From DQG towards DQG+T1+T2, one inequality at a time: HBS⁻ with B–H at 2.5 Å, (9e, 7o)

The model geometry is Cs, with these bond lengths in Å: B–S 1.72; B–H 1.24. Angle: H–B–S 129°. From there B–H is set to 2.5 Å, the pieces moving rigidly. H is the Coulomb Hamiltonian of 9 electrons in the 7 natural orbitals of a ²A′ CASSCF/cc-pVDZ solution, with 7 inner orbitals (6 a′, 1 a″) kept full. This finite model is defined by its integrals in double precision, and its lower bounds say nothing about the continuum.

Orbitals (Cs labels; main atomic weights):
1 (a′): σ(B–S); S 3p 71%, B 2s 11%
2 (a′): in-plane π(B–S); S 3p 81%, B 2p 18%
3 (a″): π(B–S); S 3p 80%, B 2p 20%
4 (a′): σ(B–H); B 2s 48%, B 2p 28%
5 (a′): σ*(B–H); H 1s 70%, B 2s 13%
6 (a′): in-plane π*(B–S); B 2p 74%, S 3p 15%
7 (a″): π*(B–S); B 2p 77%, S 3p 20%

The determinant Φ with occupations |2222100⟩ and unpaired spins up lies at −422.6931 hartree. E is H's lowest doublet eigenvalue, in millihartree (mEh) from there, and −E will be called the correlation energy. Starting from the DQG lower bound, how much does each short violated inequality of type T1 or T2 buy?

Energy bounds are rounded outwards (lower ones down, upper ones up). The gaps and percentages that follow come from the printed numbers.

⟨H⟩ is linear in the one- and two-electron density matrices (the moments), so its minimum under conditions that every state obeys is a lower bound, here certified in interval arithmetic. The minimizing moments are called the optimum. With annihilators a, occupations n = a†a and their total N, ⟨B†B⟩ ≥ 0 for any linear combination B of monomials aa (D), a†a† (Q) or a†a (G). For aaa (T1) or a†aa (T2), the three-electron terms cancel in ⟨B†B + BB†⟩ ≥ 0. With S_z = S = 1/2, the sum rules are ⟨X(N↑ − 5)⟩ = ⟨X(N↓ − 4)⟩ = ⟨XS₊⟩ = 0 for X = 1 or a†a.

Full CI (250 ²A′ functions) gives a state Ψ with the leading weights |2222100⟩ 0.902, |2221110⟩ 0.044, |2112111⟩ 0.011, |2220120⟩ 0.0098, |2202102⟩ 0.0094, |2220102⟩ 0.0035 and occupations 1.994, 1.976, 1.959, 1.920, 1.004, 0.092, 0.055. Ψ proves E ≤ −55.5494 and is numerically exact, so a lower bound's gap to that is its own slack. DQG gives E ≥ −61.60, a gap of 11% of the correlation energy, and DQG+T1+T2 gives E ≥ −55.6973 (0.27%, in 13 s). Each step below finds a few monomials that expose a violation in the last optimum, imposes the condition on all their combinations (a small block of its matrix), and minimizes again. Progress is given as a share of the way from DQG to DQG+T1+T2. Moments are uncertified, and those of the DQG optimum include the occupations 1.992, 1.967, 1.945, 1.911, 1.008, 0.101, 0.077.

Step 1. The optimum violates T2 on orbitals 3 [π(B–S)], 4 [σ(B–H)], 5 [σ*(B–H)] and 7 [π*(B–S)]. Take B₁ = a†₄↑a₇↓a₅↓ and B₂ = a†₇↑a₇↓a₃↓ (braces are anticommutators).
rounded mean of | Ψ | DQG
{B₁†, B₁} = (1−n₄↑)n₅↓n₇↓ + n₄↑(1−n₅↓)(1−n₇↓) = n₄↑ − n₄↑n₅↓ − n₄↑n₇↓ + n₅↓n₇↓ | 0.921 | 0.927
{B₂†, B₂} = n₃↓(1−n₇↑)n₇↓ + (1−n₃↓)n₇↑(1−n₇↓) | 0.002 | 0.000
{B₁†, B₂} = −[n₇↓ + (1−n₇↓)]a†₅↓a†₇↑a₄↑a₃↓ = −a†₅↓a†₇↑a₄↑a₃↓ | −0.025 | −0.074
In the last column B₂ has a mean square of about zero, which by Cauchy–Schwarz leaves no room for such a cross term. For B = B₁ + 8B₂, ⟨B†B + BB†⟩ = 0.927 + 64×0.000 − 16×0.074 = −0.257, against 0.649 in Ψ. Then E ≥ −61.40, up by 0.20, and 3.4% of the way.

Step 2. The optimum violates T1 on orbitals 4 [σ(B–H)], 6 [in-plane π*(B–S)] and 7 [π*(B–S)]. Take B₁ = a₇↑a₆↓a₆↑ and B₂ = a₇↑a₆↑a₄↓.
rounded mean of | Ψ | after step 1
{B₁†, B₁} = n₆↑n₆↓n₇↑ + (1−n₆↑)(1−n₆↓)(1−n₇↑) = 1 − n₆↑ − n₆↓ − n₇↑ + n₆↑n₆↓ + n₆↑n₇↑ + n₆↓n₇↑ | 0.904 | 0.904
{B₂†, B₂} = n₄↓n₆↑n₇↑ + (1−n₄↓)(1−n₆↑)(1−n₇↑) | 0.011 | 0.004
{B₁†, B₂} = −[n₆↑n₇↑ − (1−n₆↑)(1−n₇↑)]a†₆↓a₄↓ = (1 − n₆↑ − n₇↑)a†₆↓a₄↓ | −0.080 | −0.082
In the last column the cross term's size exceeds the Cauchy–Schwarz limit √(0.904×0.004) = 0.060. For B = B₁ + 8B₂, ⟨B†B + BB†⟩ = 0.904 + 64×0.004 − 16×0.082 = −0.152, against 0.328 in Ψ. Then E ≥ −61.36, up by 0.04, and 4.1% of the way.

Step 3. The optimum violates T1 on orbitals 2 [in-plane π(B–S)], 4 [σ(B–H)] and 6 [in-plane π*(B–S)]. Take B₁ = a₄↓a₄↑a₂↓ and B₂ = a₆↓a₆↑a₂↓.
rounded mean of | Ψ | after step 2
{B₁†, B₁} = n₂↓n₄↑n₄↓ + (1−n₂↓)(1−n₄↑)(1−n₄↓) = 1 − n₂↓ − n₄↑ − n₄↓ + n₂↓n₄↑ + n₂↓n₄↓ + n₄↑n₄↓ | 0.9225 | 0.9279
{B₂†, B₂} = n₂↓n₆↑n₆↓ + (1−n₂↓)(1−n₆↑)(1−n₆↓) | 0.0123 | 0.0095
{B₁†, B₂} = [n₂↓ + (1−n₂↓)]a†₄↑a†₄↓a₆↓a₆↑ = a†₄↑a†₄↓a₆↓a₆↑ | −0.0956 | −0.1077
In the last column the cross term's size exceeds the Cauchy–Schwarz limit √(0.9279×0.0095) = 0.0939. For B = B₁ + 7B₂, ⟨B†B + BB†⟩ = 0.9279 + 49×0.0095 − 14×0.1077 = −0.1144, against 0.1868 in Ψ. Then E ≥ −61.32, up by 0.04, and 4.7% of the way.

Step 4. The optimum violates T1 on orbitals 3 [π(B–S)], 4 [σ(B–H)], 5 [σ*(B–H)], 6 [in-plane π*(B–S)] and 7 [π*(B–S)]. Take B₁ = a₇↓a₆↑a₅↓, B₂ = a₇↓a₅↑a₄↓ and B₃ = a₅↓a₅↑a₃↓.
rounded mean of | Ψ | after step 3
{B₁†, B₁} = n₅↓n₆↑n₇↓ + (1−n₅↓)(1−n₆↑)(1−n₇↓) = 1 − n₅↓ − n₆↑ − n₇↓ + n₅↓n₆↑ + n₅↓n₇↓ + n₆↑n₇↓ | 0.9146 | 0.9178
{B₂†, B₂} = n₄↓n₅↑n₇↓ + (1−n₄↓)(1−n₅↑)(1−n₇↓) | 0.0477 | 0.0486
{B₃†, B₃} = n₃↓n₅↑n₅↓ + (1−n₃↓)(1−n₅↑)(1−n₅↓) | 0.0046 | 0.0003
{B₁†, B₂} = [n₇↓ + (1−n₇↓)]a†₅↓a†₆↑a₅↑a₄↓ = a†₅↓a†₆↑a₅↑a₄↓ | −0.1660 | −0.1749
{B₁†, B₃} = [n₅↓ + (1−n₅↓)]a†₆↑a†₇↓a₅↑a₃↓ = a†₆↑a†₇↓a₅↑a₃↓ | 0.0045 | 0.0077
{B₂†, B₃} = [n₅↑ + (1−n₅↑)]a†₄↓a†₇↓a₅↓a₃↓ = a†₄↓a†₇↓a₅↓a₃↓ | 0.0046 | 0.0087
For B = B₁ + 4B₂ − 7B₃, the last column gives ⟨B†B + BB†⟩ = 0.9178 + 16×0.0486 + 49×0.0003 − 8×0.1749 − 14×0.0077 − 56×0.0087 = −0.2841, against 0.2546 in Ψ. Then E ≥ −61.27, up by 0.05, and 5.6% of the way.

Step 5. The optimum violates T1 on orbitals 4 [σ(B–H)], 5 [σ*(B–H)], 6 [in-plane π*(B–S)] and 7 [π*(B–S)]. Take B₁ = a₇↓a₇↑a₅↓, B₂ = a₆↓a₆↑a₅↓ and B₃ = a₅↓a₄↓a₄↑.
rounded mean of | Ψ | after step 4
{B₁†, B₁} = n₅↓n₇↑n₇↓ + (1−n₅↓)(1−n₇↑)(1−n₇↓) = 1 − n₅↓ − n₇↑ − n₇↓ + n₅↓n₇↑ + n₅↓n₇↓ + n₇↑n₇↓ | 0.932 | 0.933
{B₂†, B₂} = n₅↓n₆↑n₆↓ + (1−n₅↓)(1−n₆↑)(1−n₆↓) | 0.919 | 0.917
{B₃†, B₃} = n₄↑n₄↓n₅↓ + (1−n₄↑)(1−n₄↓)(1−n₅↓) | 0.018 | 0.013
{B₁†, B₂} = [n₅↓ + (1−n₅↓)]a†₇↑a†₇↓a₆↓a₆↑ = a†₇↑a†₇↓a₆↓a₆↑ | 0.008 | 0.009
{B₁†, B₃} = [n₅↓ + (1−n₅↓)]a†₇↑a†₇↓a₄↓a₄↑ = a†₇↑a†₇↓a₄↓a₄↑ | −0.057 | −0.074
{B₂†, B₃} = [n₅↓ + (1−n₅↓)]a†₆↑a†₆↓a₄↓a₄↑ = a†₆↑a†₆↓a₄↓a₄↑ | −0.096 | −0.105
For B = B₁ + B₂ + 9B₃, the last column gives ⟨B†B + BB†⟩ = 0.933 + 0.917 + 81×0.013 + 2×0.009 − 18×0.074 − 18×0.105 = −0.301, against 0.571 in Ψ. Then E ≥ −61.21, up by 0.06, and 6.6% of the way.

Step 6. The optimum violates T2 on orbitals 3 [π(B–S)], 4 [σ(B–H)], 5 [σ*(B–H)], 6 [in-plane π*(B–S)] and 7 [π*(B–S)]. Take B₁ = a†₇↑a₄↓a₃↓, B₂ = a†₄↑a₆↓a₅↓ and B₃ = a†₄↑a₅↓a₄↓, with {B₁†, B₂} = 0.
rounded mean of | Ψ | after step 5
{B₁†, B₁} = n₃↓n₄↓(1−n₇↑) + (1−n₃↓)(1−n₄↓)n₇↑ = n₇↑ + n₃↓n₄↓ − n₃↓n₇↑ − n₄↓n₇↑ | 0.9175 | 0.9226
{B₂†, B₂} = (1−n₄↑)n₅↓n₆↓ + n₄↑(1−n₅↓)(1−n₆↓) | 0.9215 | 0.9172
{B₃†, B₃} = (1−n₄↑)n₄↓n₅↓ + n₄↑(1−n₄↓)(1−n₅↓) | 0.0106 | 0.0076
{B₁†, B₃} = [n₄↓ + (1−n₄↓)]a†₃↓a†₄↑a₇↑a₅↓ = a†₃↓a†₄↑a₇↑a₅↓ | 0.0247 | 0.0561
{B₂†, B₃} = −[(1−n₄↑)n₅↓ − n₄↑(1−n₅↓)]a†₆↓a₄↓ = (n₄↑ − n₅↓)a†₆↓a₄↓ | −0.0827 | −0.0871
For B = B₁ − B₂ − 10B₃, the last column gives ⟨B†B + BB†⟩ = 0.9226 + 0.9172 + 100×0.0076 − 20×0.0561 − 20×0.0871 = −0.2642, against 0.7510 in Ψ. Then E ≥ −61.14, up by 0.07, and 7.8% of the way.

Step 7. The optimum violates T2 on orbitals 3 [π(B–S)], 4 [σ(B–H)], 5 [σ*(B–H)] and 7 [π*(B–S)]. Take B₁ = a†₇↑a₄↓a₃↓, B₂ = a†₄↑a₇↓a₃↓ and B₃ = a†₅↑a₇↓a₃↓.
rounded mean of | Ψ | after step 6
{B₁†, B₁} = n₃↓n₄↓(1−n₇↑) + (1−n₃↓)(1−n₄↓)n₇↑ = n₇↑ + n₃↓n₄↓ − n₃↓n₇↑ − n₄↓n₇↑ | 0.9175 | 0.9209
{B₂†, B₂} = n₃↓(1−n₄↑)n₇↓ + (1−n₃↓)n₄↑(1−n₇↓) | 0.0051 | 0.0051
{B₃†, B₃} = n₃↓(1−n₅↑)n₇↓ + (1−n₃↓)n₅↑(1−n₇↓) | 0.0027 | 0.0039
{B₁†, B₂} = −[n₃↓ + (1−n₃↓)]a†₄↑a†₄↓a₇↓a₇↑ = −a†₄↑a†₄↓a₇↓a₇↑ | 0.0574 | 0.0705
{B₁†, B₃} = [n₃↓ + (1−n₃↓)]a†₄↓a†₅↑a₇↓a₇↑ = a†₄↓a†₅↑a₇↓a₇↑ | 0.0361 | 0.0626
{B₂†, B₃} = −[n₃↓n₇↓ − (1−n₃↓)(1−n₇↓)]a†₅↑a₄↑ = (1 − n₃↓ − n₇↓)a†₅↑a₄↑ | 0.0020 | 0.0015
For B = B₁ − 5B₂ − 5B₃, the last column gives ⟨B†B + BB†⟩ = 0.9209 + 25×0.0051 + 25×0.0039 − 10×0.0705 − 10×0.0626 + 50×0.0015 = −0.1101, against 0.2775 in Ψ. Then E ≥ −61.10, up by 0.04, and 8.5% of the way.

Step 8. The optimum violates T1 on orbitals 3 [π(B–S)], 4 [σ(B–H)], 5 [σ*(B–H)] and 7 [π*(B–S)]. Take B₁ = a₇↓a₇↑a₅↓, B₂ = a₇↓a₅↑a₃↓ and B₃ = a₇↓a₄↑a₃↓.
rounded mean of | Ψ | after step 7
{B₁†, B₁} = n₅↓n₇↑n₇↓ + (1−n₅↓)(1−n₇↑)(1−n₇↓) = 1 − n₅↓ − n₇↑ − n₇↓ + n₅↓n₇↑ + n₅↓n₇↓ + n₇↑n₇↓ | 0.9323 | 0.9297
{B₂†, B₂} = n₃↓n₅↑n₇↓ + (1−n₃↓)(1−n₅↑)(1−n₇↓) | 0.0063 | 0.0045
{B₃†, B₃} = n₃↓n₄↑n₇↓ + (1−n₃↓)(1−n₄↑)(1−n₇↓) | 0.0039 | 0.0040
{B₁†, B₂} = [n₇↓ + (1−n₇↓)]a†₅↓a†₇↑a₅↑a₃↓ = a†₅↓a†₇↑a₅↑a₃↓ | 0.0194 | 0.0319
{B₁†, B₃} = [n₇↓ + (1−n₇↓)]a†₅↓a†₇↑a₄↑a₃↓ = a†₅↓a†₇↑a₄↑a₃↓ | 0.0247 | 0.0524
{B₂†, B₃} = [n₃↓n₇↓ − (1−n₃↓)(1−n₇↓)]a†₅↑a₄↑ = −(1 − n₃↓ − n₇↓)a†₅↑a₄↑ | −0.0020 | −0.0031
For B = B₁ − 6B₂ − 8B₃, the last column gives ⟨B†B + BB†⟩ = 0.9297 + 36×0.0045 + 64×0.0040 − 12×0.0319 − 16×0.0524 − 96×0.0031 = −0.1711, against 0.5887 in Ψ. Then E ≥ −61.04, up by 0.06, and 9.5% of the way.

Some later steps, taken in the same way:
step | type | the block's lowest eigenvalue | E ≥ | of the way | gap over −E
10 | T1 | −0.0018 | −60.99 | 10% | 9.8%
15 | T1 | −0.00096 | −60.81 | 13% | 9.5%
20 | T2 | −0.00089 | −60.77 | 14% | 9.4%
30 | T2 | −0.0010 | −60.67 | 16% | 9.2%
40 | T2 | −0.00051 | −60.58 | 17% | 9.1%

At step 10, withdrawing the block of step 1, 2, 3, 4, 5, 6, 7 or 8 would cost under 0.01, under 0.01, 0.05, 0.03, 0.01, 0.07, 0.10 or 0.07 mEh. After step 40, the whole matrices still have an eigenvalue of −0.0097 in T1 and −0.016 in T2.